A bulk exciton with Rashba coupling in both bands

In effective atomic units, H = ½p² + 0.75(σ_xp_y − σ_yp_x) − 0.1(τ_xp_y − τ_yp_x) − 1/r describes the relative motion at zero total momentum, with Pauli matrices σ and τ for the two carriers and no exchange. Enclose E, the lowest level with J_z = L_z + (σ_z + τ_z)/2 = 1 and odd parity in z, in the 3D continuum.

Bounds are rounded outwards (lower ones down, upper ones up). Gaps and percentages come from the printed numbers.

Without the attraction, H₀ has the lowest band ½p² − √((0.85p_y)² + (0.85p_x)²). Its minimum is at |p| = 0.85, where the energy is E₀ = −0.85²/2 = −0.36125.

Absorbing the coupling into a matrix gauge field costs at most (0.7225 + 0.7225)/2, so the diamagnetic inequality in z > 0 gives E ≥ −0.125 − 0.7225 = −0.8475. Giving 0.185p² to the attraction puts its lowest level in this sector, n = 2, at −0.125/0.37. Then the band of H₀ − 0.185p² starts at −0.85²/1.26 = −289/504. Together, E ≥ −0.9113. From above, the trial function r e^(−λr) with nℓ, m, spin = 2p, 0, ↑↑ has ⟨H⟩ = 0.5λ² − 0.5λ, and λ = 0.5 gives E ≤ −0.125.

To prove E ≥ ε, show that H − ε has no negative eigenvalue. For a share t of the kinetic energy, write H − ε = [t(p² + λ²)/2 − 1/r] + W. The bracket is diagonal in the Sturmians, which are Coulomb functions with the common exponent λ and ⟨1/r⟩ = 1. Its entries are tλn − 1, with n = radial nodes + ℓ + 1, so only the first few are negative. If W ≥ 0, then W ≥ WP(PWP)⁻¹PW for any projector P (Aronszajn), and with P on a few Sturmians that leaves a finite matrix. For one function φ, with w = ⟨s, Wφ⟩ on each Sturmian s, the determinant changes sign, so that one negative eigenvalue is lifted, if ⟨φ, Wφ⟩ + Σw²/(tλn − 1) < 0. Sturmians left out of a table have w = 0.

Take t = 0.31, λ = 1.2 and ε = −0.77. Then the band of H₀ − 0.155p² starts at −0.85²/1.38 = −289/552. That is at least ε + tλ²/2 = −0.5468, so W ≥ 0. For the single Sturmian φ with nℓ, m, spin = 2p, 0, ↑↑,
  Wφ = [1.656/r + 0.05 + 0.75(σ_xp_y − σ_yp_x) − 0.1(τ_xp_y − τ_yp_x)]φ.
The table has each operator's element between s and φ at λ = 1. By scaling, w is their sum with the weights 0.05/1.2 ≈ 0.041667, 0.75 and −0.1, plus 1.656 for s = φ.
s (nℓ, m, spin) | overlap | σ_xp_y − σ_yp_x | τ_xp_y − τ_yp_x | w | tλn − 1 | w²/(tλn − 1)
2p, 0, ↑↑ | 2 | 0 | 0 | 1.7393 | −0.256 | −11.817
3p, 0, ↑↑ | −1 | 0 | 0 | −0.041667 | 0.116 | 0.0150
3d, 1, ↑↓ | 0 | 0 | −√2 | 0.14142 | 0.116 | 0.17241
3d, 1, ↓↑ | 0 | −√2 | 0 | −1.0607 | 0.116 | 9.6990
The last column and ⟨φ, Wφ⟩ = 1.7393 add up to −0.19 < 0. That lifts the bracket's only negative entry, so E ≥ −0.77.

Now P takes all Sturmians with n ≤ N. The upper bound is Rayleigh–Ritz's in the same shells, with its own λ, and both are checked in interval arithmetic.
N | functions | λ | t | lower | upper | gap/binding | seconds, given λ
2 | 1 | 1.2 | 0.31 | −0.77 | −0.12 | 3.9 | 0.008
3 | 4 | 1.1 | 0.27 | −0.66 | −0.37 | 1.7 | 0.008
4 | 9 | 1.1 | 0.23 | −0.609 | −0.454 | 0.92 | 0.008
6 | 25 | 1.1 | 0.18 | −0.553 | −0.513 | 0.24 | 0.01
8 | 49 | 1.1 | 0.165 | −0.5335 | −0.5260 | 0.045 | 0.02
11 | 100 | 1.1 | 0.16 | −0.52923 | −0.52878 | 0.0027 | 0.02
15 | 196 | 1.1 | 0.16 | −0.5289875 | −0.5289802 | 4.4e-5 | 0.04
21 | 400 | 1.1 | 0.16 | −0.528983957 | −0.528983946 | 6.6e-8 | 0.2
The binding energy obeys 0.167733946 ≤ E₀ − E ≤ 0.167733957, and relative gaps use its lower end. The earlier lower bounds fall short of the best upper one by 190% (diamagnetic inequality), 228% (shared kinetic energy) and 144% (one-function projection).

Perturbation theory from −1/8 adds −0.5725 (ℓ = 2) at second order. Its total, −0.698, is below the best lower bound by 101% of the binding energy.

Keeping only the lowest angular momenta, at N = 15 and the same λ, with t searched afresh:
max ℓ | its weight in ψ at N = 21 (uncertified) | lower | upper
1 | 0.1697 | −0.76 | −0.12
2 | 0.3167 | −0.66 | −0.37
3 | 0.2515 | −0.609 | −0.465
4 | 0.1352 | −0.573 | −0.499
5 | 0.0734 | −0.550 | −0.517

The best Ritz function's moments (uncertified), with the first trial's in brackets, are ⟨1/r⟩ ≈ 0.299 (0.250), ⟨r⟩ ≈ 4.12 (5.00), ⟨σ_xp_y − σ_yp_x⟩ ≈ −0.897 (0), ⟨τ_xp_y − τ_yp_x⟩ ≈ 0.861 (0), ⟨σ_z⟩ ≈ 0.0462 (1.00) and ⟨σ·τ⟩ ≈ −0.924 (1.00).

Varying a factor on the coupling:
factor | E₀ | binding at least | at most
0.3 | −0.03251 | 0.13679 | 0.13680
0.7 | −0.1770 | 0.15567 | 0.15569
1 | −0.36125 | 0.16773 | 0.16774
1.4 | −0.7081 | 0.18029 | 0.18030

The sector's lowest level of H + g(σ_xp_y − σ_yp_x) is concave in g, and its slope is the mean ⟨σ_xp_y − σ_yp_x⟩. So the chords between lower bounds at ±g and E ≤ −0.528983946 enclose that mean.
g | lower at g | lower at −g | mean ≥ | ≤
0.2 | −0.727380306 | −0.368302400 | −1.00 | −0.80
0.02 | −0.547116497 | −0.511228607 | −0.907 | −0.887
0.002 | −0.530780227 | −0.527191459 | −0.8982 | −0.8962